Two electrons in FH₄¹¹⁺, with neighbouring nuclei 0.8 bohr apart

Nuclei of charges 9, 1, 1, 1 and 1 are fixed at the apex and then round the base of a square pyramid with all edges 0.8 bohr. In atomic units and in the continuum, an electron has h = −∇²/2 − Σ Zₖ/rₖ. Bound the lowest level E of H = h₁ + h₂ + 1/r₁₂.

Final and intermediate bounds are rounded outwards (lower ones down, upper ones up). Gaps come from the printed bounds.

1. The united atom. Sharing the kinetic energy and the repulsion as 9/13, 1/13, 1/13, 1/13, 1/13 makes H an average of ions of charge 13. Their bare ground state has ⟨r₁₂⟩ = 35/208, so Bazley's projection gives E ≥ −169 + min(208/35, 507/8) = −5707/35 ≥ −163.06.

2. The two lowest levels e₁ and e₂ of h. With K = (κ² − ∇²)/2, each 1/rₖ is K/κ on e^(−κrₖ) and at most K/(2κ) on its K-orthogonal complement (Coulomb Sturmians). In K's inner product their normalized overlap is S = (1 + κd)e^(−κd) at distance d. So h's nth level is at least −κ²/2 if Σ Zₖ + λₙ ≤ 2κ, where λₙ is the nth largest eigenvalue of SₖₗZₗ.
At κ = 11.1, S is at most 0.0014 (d = 0.8) and 0.0001 (d = 0.8√2), and λ₁ is at most the largest row sum with the weights 1, 0.01, 0.01, 0.01, 0.01:
nucleus 1: 9 + 0.04·0.0014 ≤ 9.001
nuclei 2, 3, 4 and 5: 1 + (9.02·0.0014 + 0.01·0.0001)/0.01 ≤ 2.263
As 13 + 9.001 ≤ 2·11.1, e₁ ≥ −11.1²/2 ≥ −61.61.
At κ = 7.03, S, rounded up by less than 0.001, is 0.024 and 0.004, and by interlacing λ₂ is at most the largest absolute row sum after removing nucleus 1:
nuclei 2, 3, 4 and 5: 1 + 2·0.024 + 0.004 = 1.052
As 13 + 1.052 ≤ 2·7.03, e₂ ≥ −24.72. Without repulsion, E ≥ −2·61.61 = −123.22.

3. Projecting on the unknown orbital. With Δ = e₂ − e₁, the dipole sum rule limits each coordinate's variance in h's ground state to 1/(2Δ), so ⟨r₁₂⟩ ≤ √(3/Δ) for two electrons in it. Bazley's bound 2e₁ + min(√(Δ/3), Δ) rises with both levels, so their lower bounds may stand in.
E ≥ −2·61.61 + min(√(36.89/3), 36.89) ≥ −119.72.

4. A trial state. Put both electrons in e^(−s) at nucleus 1, with s = 8.7r. Its kinetic energy is (1/2)·8.7², its self-repulsion is (5/8)·8.7, and its potential is 8.7·v(s), with v = 1/s − (1/s + 1)e^(−2s).
Charge 9 at the centre: v = 1.
Charge 4 at distance 0.8: s = 6.96 and v ≥ 0.14367.
So E ≤ 8.7² − 17.4·(9 + 4·0.14367) + (5/8)·8.7 ≤ −85.47.

Result: −119.72 ≤ E ≤ −85.47. Relative to the trial state's total binding, 85.47, the gaps are 90.8% (united atom), 44.2% (no repulsion) and 40.1% (sum rule). A Gaussian basis gives e₁ ≈ −45.51 and e₂ ≈ −16.49 (uncertified), with which step 3 would give −87.91.

Second case. Nuclei of charges 9, 1, 1, 1 and 1 are fixed at the apex and then round the base of a square pyramid with all edges 1.1 bohr.

1. The united atom. As in the last case.

2. The two lowest levels e₁ and e₂ of h.
At κ = 11.1, S is at most 0.0001 (d = 1.1) and 0.0001 (d = 1.1√2), and λ₁ is at most the largest row sum with the weights 1, 0.01, 0.01, 0.01, 0.01:
nucleus 1: 9 + 0.04·0.0001 ≤ 9.001
nuclei 2, 3, 4 and 5: 1 + (9.02·0.0001 + 0.01·0.0001)/0.01 ≤ 1.091
As 13 + 9.001 ≤ 2·11.1, e₁ ≥ −11.1²/2 ≥ −61.61.
At κ = 7.01, S, rounded up by less than 0.001, is 0.004 and 0.001, and by interlacing λ₂ is at most the largest absolute row sum after removing nucleus 1:
nuclei 2, 3, 4 and 5: 1 + 2·0.004 + 0.001 = 1.009
As 13 + 1.009 ≤ 2·7.01, e₂ ≥ −24.58. Without repulsion, E ≥ −2·61.61 = −123.22.

3. Projecting on the unknown orbital.
E ≥ −2·61.61 + min(√(37.03/3), 37.03) ≥ −119.71.

4. A trial state. Put both electrons in e^(−s) at nucleus 1, with s = 8.7r. Its kinetic energy is (1/2)·8.7², its self-repulsion is (5/8)·8.7, and its potential is 8.7·v(s), with v = 1/s − (1/s + 1)e^(−2s).
Charge 9 at the centre: v = 1.
Charge 4 at distance 1.1: s = 9.57 and v ≥ 0.10449.
So E ≤ 8.7² − 17.4·(9 + 4·0.10449) + (5/8)·8.7 ≤ −82.74.

Result: −119.71 ≤ E ≤ −82.74. Relative to the trial state's total binding, 82.74, the gaps are 97.1% (united atom), 48.9% (no repulsion) and 44.7% (sum rule). A Gaussian basis gives e₁ ≈ −44.14 and e₂ ≈ −14.62 (uncertified), with which step 3 would give −85.14.

Third case. Nuclei of charges 9, 1, 1, 1 and 1 are fixed at the apex and then round the base of a square pyramid with all edges 1.4 bohr.

1. The united atom. As in the last case.

2. The two lowest levels e₁ and e₂ of h.
At κ = 11.1, S is at most 0.0001 (d = 1.4) and 0.0001 (d = 1.4√2), and λ₁ is at most the largest row sum with the weights 1, 0.01, 0.01, 0.01, 0.01:
nucleus 1: 9 + 0.04·0.0001 ≤ 9.001
nuclei 2, 3, 4 and 5: 1 + (9.02·0.0001 + 0.01·0.0001)/0.01 ≤ 1.091
As 13 + 9.001 ≤ 2·11.1, e₁ ≥ −11.1²/2 ≥ −61.61.
At κ = 7.01, S, rounded up by less than 0.001, is 0.001 and 0.001, and by interlacing λ₂ is at most the largest absolute row sum after removing nucleus 1:
nuclei 2, 3, 4 and 5: 1 + 2·0.001 + 0.001 = 1.003
As 13 + 1.003 ≤ 2·7.01, e₂ ≥ −24.58. Without repulsion, E ≥ −2·61.61 = −123.22.

3. Projecting on the unknown orbital. As in the last case.

4. A trial state. Put both electrons in e^(−s) at nucleus 1, with s = 8.7r. Its kinetic energy is (1/2)·8.7², its self-repulsion is (5/8)·8.7, and its potential is 8.7·v(s), with v = 1/s − (1/s + 1)e^(−2s).
Charge 9 at the centre: v = 1.
Charge 4 at distance 1.4: s = 12.18 and v ≥ 0.082101.
So E ≤ 8.7² − 17.4·(9 + 4·0.082101) + (5/8)·8.7 ≤ −81.18.

Result: −119.71 ≤ E ≤ −81.18. Relative to the trial state's total binding, 81.18, the gaps are 101% (united atom), 51.8% (no repulsion) and 47.5% (sum rule). A Gaussian basis gives e₁ ≈ −43.36 and e₂ ≈ −13.51 (uncertified), with which step 3 would give −83.57.